A rational local energy for a sech-type well on the line

(a) A particle on the line has H = −d²/dx² + V with V = −12 sech⁴x (ħ²/2m = 1). E₀ is its lowest energy. Bound E₀ by Barta's inequality, with a polynomial factor in the positive function, and by a trial state.
(b) As in (a), with V = −20 sech⁴x.
(c) As in (a), with V = −36 sech⁴x.

Bounds are rounded outwards (lower ones down, upper ones up). Gaps and percentages come from the rounded numbers as printed.

(a) The ground state has no node, so work among even states. Put y = sech²x ∈ (0, 1], so that y′ = −2y tanh x, tanh²x = 1 − y and V = −12y².

If ψ > 0 and U = Hψ/ψ, the energy of any gψ is ∫ψ²(g′² + Ug²), so E₀ ≥ inf U.

Take ψ = φ = sech³x. Then
  ψ′/φ = −3 tanh x
  ψ″/φ = 9 − 12y
  U = −9 + 12y − 12y²
  U + 9 = 12y − 12y² = 12y(1 − y) ≥ 0
so E₀ ≥ −9.

Take ψ = (1 + 2y)φ with φ = (sech x)^(5/2). Then
  ψ′/φ = (−5/2 − 9y) tanh x
  ψ″/φ = 25/4 + 127y/4 − 99y²/2
  U = (−25/4 − 127y/4 + 75y²/2 − 24y³)/(1 + 2y)
  (1 + 2y)(U + 49/6) = 23/12 − 185y/12 + 75y²/2 − 24y³ = (1 − y)[24(y − 9/32)² + 7/384] ≥ 0
so E₀ ≥ −49/6 > −8.1667.

Upper bound, from the last function. Averaging over the normalized φ², ⟨yⁿ⁺¹⟩/⟨yⁿ⟩ = (2n + 5)/(2(n + 3)), so ⟨y⟩ = 5/6, ⟨y²⟩ = 35/48, ⟨y³⟩ = 21/32 and ⟨y⁴⟩ = 77/128. Then
  norm = ⟨1 + 4y + 4y²⟩ = 1 + 10/3 + 35/12 = 29/4
  kinetic = ⟨25/4 + 155y/4 + 36y² − 81y³⟩ = 25/4 + 775/24 + 105/4 − 1701/32 = 1117/96
  potential = ⟨−12y² − 48y³ − 48y⁴⟩ = −35/4 − 63/2 − 231/8 = −553/8
and E₀ ≤ (1117/96 − 553/8)/(29/4) = −5519/696 < −7.9295.

So −8.1667 ≤ E₀ ≤ −7.9295, a gap of 5.8% of the zero-point energy (4.07). Numerically (uncertified) E₀ ≈ −7.93105. On the same scale the lower bounds −9.0000 and −8.1667 miss it by 26% and 5.8%, and the upper by 0.038%.

(b) Put y = sech²x ∈ (0, 1], so that y′ = −2y tanh x, tanh²x = 1 − y and V = −20y².

Take ψ = φ = sech⁴x. Then
  ψ′/φ = −4 tanh x
  ψ″/φ = 16 − 20y
  U = −16 + 20y − 20y²
  U + 16 = 20y − 20y² = 20y(1 − y) ≥ 0
so E₀ ≥ −16.

Take ψ = (1 + 5y/2)φ with φ = (sech x)^(7/2). Then
  ψ′/φ = (−7/2 − 55y/4) tanh x
  ψ″/φ = 49/4 + 479y/8 − 715y²/8
  U = (−49/4 − 479y/8 + 555y²/8 − 50y³)/(1 + 5y/2)
  (2 + 5y)(U + 603/40) = 113/20 − 355y/8 + 555y²/4 − 100y³ = (1 − y)[100(y − 31/160)² + 479/256] + 1/40 ≥ 0
so E₀ ≥ −603/40 = −15.075.

Upper bound, from the last function. Averaging over the normalized φ², ⟨yⁿ⁺¹⟩/⟨yⁿ⟩ = (2n + 7)/(2(n + 4)), so ⟨y⟩ = 7/8, ⟨y²⟩ = 63/80, ⟨y³⟩ = 231/320 and ⟨y⁴⟩ = 429/640. Then
  norm = ⟨1 + 5y + 25y²/4⟩ = 1 + 35/8 + 315/64 = 659/64
  kinetic = ⟨49/4 + 84y + 1485y²/16 − 3025y³/16⟩ = 49/4 + 147/2 + 18711/256 − 139755/1024 = 22897/1024
  potential = ⟨−20y² − 100y³ − 125y⁴⟩ = −63/4 − 1155/16 − 10725/128 = −21981/128
and E₀ ≤ (22897/1024 − 21981/128)/(659/64) < −14.505.

So −15.075 ≤ E₀ ≤ −14.505, a gap of 10% of the zero-point energy (5.48). Numerically (uncertified) E₀ ≈ −14.5174. On the same scale the lower bounds −16.000 and −15.075 miss it by 27% and 10%, and the upper by 0.23%.

(c) Put y = sech²x ∈ (0, 1], so that y′ = −2y tanh x, tanh²x = 1 − y and V = −36y².

Take ψ = φ = (sech x)^(11/2). Then
  ψ′/φ = −(11/2) tanh x
  ψ″/φ = 121/4 − 143y/4
  U = −121/4 + 143y/4 − 36y²
  U + 61/2 = 1/4 + 143y/4 − 36y² = (1 − y)(1/4 + 36y) ≥ 0
so E₀ ≥ −61/2 = −30.5.

Take ψ = (1 + 4y)φ with φ = sech⁵x. Then
  ψ′/φ = (−5 − 28y) tanh x
  ψ″/φ = 25 + 166y − 224y²
  U = (−25 − 166y + 188y² − 144y³)/(1 + 4y)
  (1 + 4y)(U + 147/5) = 22/5 − 242y/5 + 188y² − 144y³ = (1 − y)[110(y − 1/5)² + 34y²] ≥ 0
so E₀ ≥ −147/5 = −29.4.

Upper bound. The mean energy of any trial state is at least E₀. The state ψ = (sech x)^a has ⟨yⁿ⁺¹⟩/⟨yⁿ⟩ = 2(a + n)/(2a + 2n + 1), and kinetic energy a²/(2a + 1). So ⟨H⟩ = a²/(2a + 1) − 144a(a + 1)/((2a + 1)(2a + 3)), which has a minimum near a = 7.29, and a = 7 gives E₀ ≤ 49/15 − 2688/85 = −7231/255 < −28.356.

So −29.400 ≤ E₀ ≤ −28.356, a gap of 14% of the zero-point energy (7.63). Numerically (uncertified) E₀ ≈ −28.3662. On the same scale the lower bounds −30.500 and −29.400 miss it by 28% and 14%, and the upper by 0.13%.